Ising dimerized zigzag chain, with J₁, J₂, J₃, J₄ and h

Each cell of an infinite dimerized zigzag chain has spins a and b, each ±1. A prime marks a spin of the previous cell, and a double prime one of the cell before that. The energy is the sum over cells of w = J₁ab + J₂ab′ + J₃(aa′ + bb′) + J₄ab″ − h(a + b). Bound the least energy per cell, E₀, over all sequences, for (J₁, J₂, J₃, J₄, h) = (2, −1, 1, −2, 1), (−1, 2, 1, 2, 2) and (−2, 2, 1, 1, 1).

Write a cell (a, b) as U = ++, X = +−, Y = −+ or D = −−. A sequence is a walk v → v′ on 16 states, the last two cells, and w(x) is the cost of appending x. For any function u, u(v′) − u(v) telescopes, so E₀ ≥ min [w + u(v′) − u(v)] over all steps. Any cycle's mean cost is an upper bound, and the best u reaches the minimum mean cycle.

For (2, −1, 1, −2, 1), no step is cheaper than appending X to UY, so E₀ ≥ −2 − 1 − 2 − 2 = −7. Howard's policy iteration chooses one step p from each state, at first the cheapest. It keeps the best cycle, reroutes the states that miss it, and solves u(v) = w − (cycle mean) + u(v′) along p. The next round takes the steps of least w + u(v′). The table gives each round's p, after rerouting, and its u.

v | w(U) | w(X) | w(Y) | w(D) | p₁ | u₁ | p₂ | u₂ | p₃ | u₃
UU | −1 | −5 | 1 | 5 | X | −2 | X | 2 | X | 2
UX | −1 | −1 | −3 | 5 | Y | 0 | U | 10/3 | X | 3
UY | −3 | −7 | 3 | 7 | X | −4 | X | 0 | X | 0
UD | −3 | −3 | −1 | 7 | U | −4 | U | 4/3 | X | 1
XU | 3 | −1 | −3 | 1 | Y | −4 | Y | 2/3 | Y | 1
XX | 3 | 3 | −7 | 1 | Y | −4 | Y | −2/3 | Y | 0
XY | 1 | −3 | −1 | 3 | X | 0 | Y | 8/3 | Y | 3
XD | 1 | 1 | −5 | 3 | Y | −2 | Y | 4/3 | Y | 2
YU | −1 | −5 | 1 | 5 | X | −2 | X | 2 | X | 2
YX | −1 | −1 | −3 | 5 | Y | 0 | U | 10/3 | X | 3
YY | −3 | −7 | 3 | 7 | X | −4 | X | 0 | X | 0
YD | −3 | −3 | −1 | 7 | U | −4 | U | 4/3 | X | 1
DU | 3 | −1 | −3 | 1 | Y | −4 | Y | 2/3 | Y | 1
DX | 3 | 3 | −7 | 1 | Y | −4 | Y | −2/3 | Y | 0
DY | 1 | −3 | −1 | 3 | X | 0 | Y | 8/3 | Y | 3
DD | 1 | 1 | −5 | 3 | Y | −2 | Y | 4/3 | Y | 2

Gaps are relative to the full range of the energy per cell, from the minimum to the maximum mean cycle, 8.
Round 1: repeating (XY) gives E₀ ≤ −3. A worst step, UX → XU, gives E₀ ≥ −1 − 4 = −5, a gap of 25%.
Round 2: repeating (XUY) gives E₀ ≤ −11/3. A worst step, UX → XX, gives E₀ ≥ −1 − 2/3 − 10/3 = −5, a gap of 17%.
Round 3: repeating (YYXX) gives E₀ ≤ −4. Take u = u₃. Then no excess Δ = w + u(v′) − u(v) + 4 is negative:

v | u | Δ(U) | Δ(X) | Δ(Y) | Δ(D)
UU | 2 | 3 | 0 | 3 | 8
UX | 3 | 1 | 0 | 1 | 8
UY | 0 | 3 | 0 | 7 | 12
UD | 1 | 1 | 0 | 5 | 12
XU | 1 | 8 | 5 | 0 | 5
XX | 0 | 8 | 7 | 0 | 7
XY | 3 | 4 | 1 | 0 | 5
XD | 2 | 4 | 3 | 0 | 7
YU | 2 | 3 | 0 | 3 | 8
YX | 3 | 1 | 0 | 1 | 8
YY | 0 | 3 | 0 | 7 | 12
YD | 1 | 1 | 0 | 5 | 12
DU | 1 | 8 | 5 | 0 | 5
DX | 0 | 8 | 7 | 0 | 7
DY | 3 | 4 | 1 | 0 | 5
DD | 2 | 4 | 3 | 0 | 7

Δ vanishes along YY → YX → XX → XY → YY, which repeats (XXYY), so E₀ = J₄ − J₁ = −4. No other cycle ties. A cheapest fault, …(XXYY) XYY (XXYY)…, pays 1 on YX → XY. Now vary h ≥ 0 alone. As E₀ is concave, certificates at the crossings and limits (not shown) prove the whole table.

a ground state | E₀ | range
(XXYY) | −4 | 0 ≤ h ≤ 3/2
(UYX) | (−9 − 2h)/3 | 3/2 ≤ h ≤ 3
(U) | 1 − 2h | h ≥ 3

For (−1, 2, 1, 2, 2), no step is cheaper than appending U to XD, so E₀ ≥ −1 − 2 − 2 − 2 − 4 = −11.

v | w(U) | w(X) | w(Y) | w(D) | p₁ | u₁ | p₂ | u₂ | p₃ | u₃ | p₄ | u₄
UU | 1 | 5 | −3 | −3 | Y | −1 | D | 0 | D | 0 | D | 0
UX | −5 | 3 | −1 | 3 | U | −5 | D | 2 | Y | 8/3 | U | 2/3
UY | −1 | 3 | −1 | −1 | U | 0 | D | 2 | D | 2 | D | 2
UD | −7 | 1 | 1 | 5 | U | −7 | U | 0 | U | −4/3 | U | −4/3
XU | −3 | 1 | 1 | 1 | U | −2 | D | 4 | U | 4/3 | U | 4/3
XX | −9 | −1 | 3 | 7 | U | −9 | U | −2 | U | −10/3 | U | −10/3
XY | −5 | −1 | 3 | 3 | U | −4 | U | −2 | U | −2/3 | U | −2/3
XD | −11 | −3 | 5 | 9 | U | −11 | U | −4 | U | −16/3 | U | −16/3
YU | 1 | 5 | −3 | −3 | Y | −1 | D | 0 | D | 0 | D | 0
YX | −5 | 3 | −1 | 3 | U | −5 | D | 2 | Y | 8/3 | U | 2/3
YY | −1 | 3 | −1 | −1 | U | 0 | D | 2 | D | 2 | D | 2
YD | −7 | 1 | 1 | 5 | U | −7 | U | 0 | U | −4/3 | U | −4/3
DU | −3 | 1 | 1 | 1 | U | −2 | D | 4 | U | 4/3 | U | 4/3
DX | −9 | −1 | 3 | 7 | U | −9 | U | −2 | U | −10/3 | U | −10/3
DY | −5 | −1 | 3 | 3 | U | −4 | U | −2 | U | −2/3 | U | −2/3
DD | −11 | −3 | 5 | 9 | U | −11 | U | −4 | U | −16/3 | U | −16/3

Gaps are relative to the full range, 40/3.
Round 1: repeating (UY) gives E₀ ≤ −2. A worst step, UU → UD, gives E₀ ≥ −3 − 7 + 1 = −9, a gap of 53%.
Round 2: repeating (UD) gives E₀ ≤ −3. A worst step, XU → UU, gives E₀ ≥ −3 − 4 = −7, a gap of 30%.
Round 3: repeating (DUU) gives E₀ ≤ −13/3. A worst step, UX → XU, gives E₀ ≥ −5 + 4/3 − 8/3 = −19/3, a gap of 15%.
Round 4: repeating (DUU) gives E₀ ≤ −13/3. Take u = u₄. Then no excess Δ = w + u(v′) − u(v) + 13/3 is negative:

v | u | Δ(U) | Δ(X) | Δ(Y) | Δ(D)
UU | 0 | 16/3 | 10 | 10/3 | 0
UX | 2/3 | 0 | 10/3 | 2 | 4/3
UY | 2 | 4/3 | 6 | 10/3 | 0
UD | −4/3 | 0 | 10/3 | 6 | 16/3
XU | 4/3 | 0 | 14/3 | 6 | 8/3
XX | −10/3 | 0 | 10/3 | 10 | 28/3
XY | −2/3 | 0 | 14/3 | 10 | 20/3
XD | −16/3 | 0 | 10/3 | 14 | 40/3
YU | 0 | 16/3 | 10 | 10/3 | 0
YX | 2/3 | 0 | 10/3 | 2 | 4/3
YY | 2 | 4/3 | 6 | 10/3 | 0
YD | −4/3 | 0 | 10/3 | 6 | 16/3
DU | 4/3 | 0 | 14/3 | 6 | 8/3
DX | −10/3 | 0 | 10/3 | 10 | 28/3
DY | −2/3 | 0 | 14/3 | 10 | 20/3
DD | −16/3 | 0 | 10/3 | 14 | 40/3

Δ vanishes along UD → DU → UU → UD, which repeats (UUD), so E₀ = (3J₁ − J₂ − 2J₃ − J₄ − 2h)/3 = −13/3. No other cycle ties. A cheapest fault, …(UUD) UD (UUD)…, pays 8/3 on DU → UD. Now vary J₄ alone.

a ground state | E₀ | range
(UD) | J₄ − 5 | J₄ ≤ 1
(UUD) | (−11 − J₄)/3 | 1 ≤ J₄ ≤ 4
(UUDD) | −1 − J₄ | J₄ ≥ 4

For (−2, 2, 1, 1, 1), no step is cheaper than appending U to XD, so E₀ ≥ −2 − 2 − 2 − 1 − 2 = −9.

v | w(U) | w(X) | w(Y) | w(D) | p₁ | u₁
UU | 1 | 5 | −1 | −5 | D | 0
UX | −5 | 3 | 1 | 1 | U | 2
UY | −1 | 3 | 1 | −3 | D | 2
UD | −7 | 1 | 3 | 3 | U | 0
XU | −1 | 3 | 1 | −3 | D | 2
XX | −7 | 1 | 3 | 3 | U | 0
XY | −3 | 1 | 3 | −1 | U | 2
XD | −9 | −1 | 5 | 5 | U | −2
YU | 1 | 5 | −1 | −5 | D | 0
YX | −5 | 3 | 1 | 1 | U | 2
YY | −1 | 3 | 1 | −3 | D | 2
YD | −7 | 1 | 3 | 3 | U | 0
DU | −1 | 3 | 1 | −3 | D | 2
DX | −7 | 1 | 3 | 3 | U | 0
DY | −3 | 1 | 3 | −1 | U | 2
DD | −9 | −1 | 5 | 5 | U | −2

Round 1: repeating (UD) gives E₀ ≤ −5. Take u = u₁. Then no excess Δ = w + u(v′) − u(v) + 5 is negative:

v | u | Δ(U) | Δ(X) | Δ(Y) | Δ(D)
UU | 0 | 6 | 12 | 6 | 0
UX | 2 | 0 | 6 | 6 | 2
UY | 2 | 2 | 8 | 6 | 0
UD | 0 | 0 | 6 | 10 | 6
XU | 2 | 2 | 8 | 6 | 0
XX | 0 | 0 | 6 | 10 | 6
XY | 2 | 0 | 6 | 8 | 2
XD | −2 | 0 | 6 | 14 | 10
YU | 0 | 6 | 12 | 6 | 0
YX | 2 | 0 | 6 | 6 | 2
YY | 2 | 2 | 8 | 6 | 0
YD | 0 | 0 | 6 | 10 | 6
DU | 2 | 2 | 8 | 6 | 0
DX | 0 | 0 | 6 | 10 | 6
DY | 2 | 0 | 6 | 8 | 2
DD | −2 | 0 | 6 | 14 | 10

Δ vanishes along UD → DU → UD, which repeats (UD), so E₀ = J₁ − J₂ − 2J₃ + J₄ = −5. No other cycle ties. A cheapest fault, …(UD) UUD (UD)…, pays 2 on DU → UU. Now vary h ≥ 0 alone.

a ground state | E₀ | range
(UD) | −5 | 0 ≤ h ≤ 2
(UUD) | (−11 − 2h)/3 | 2 ≤ h ≤ 5
(U) | 3 − 2h | h ≥ 5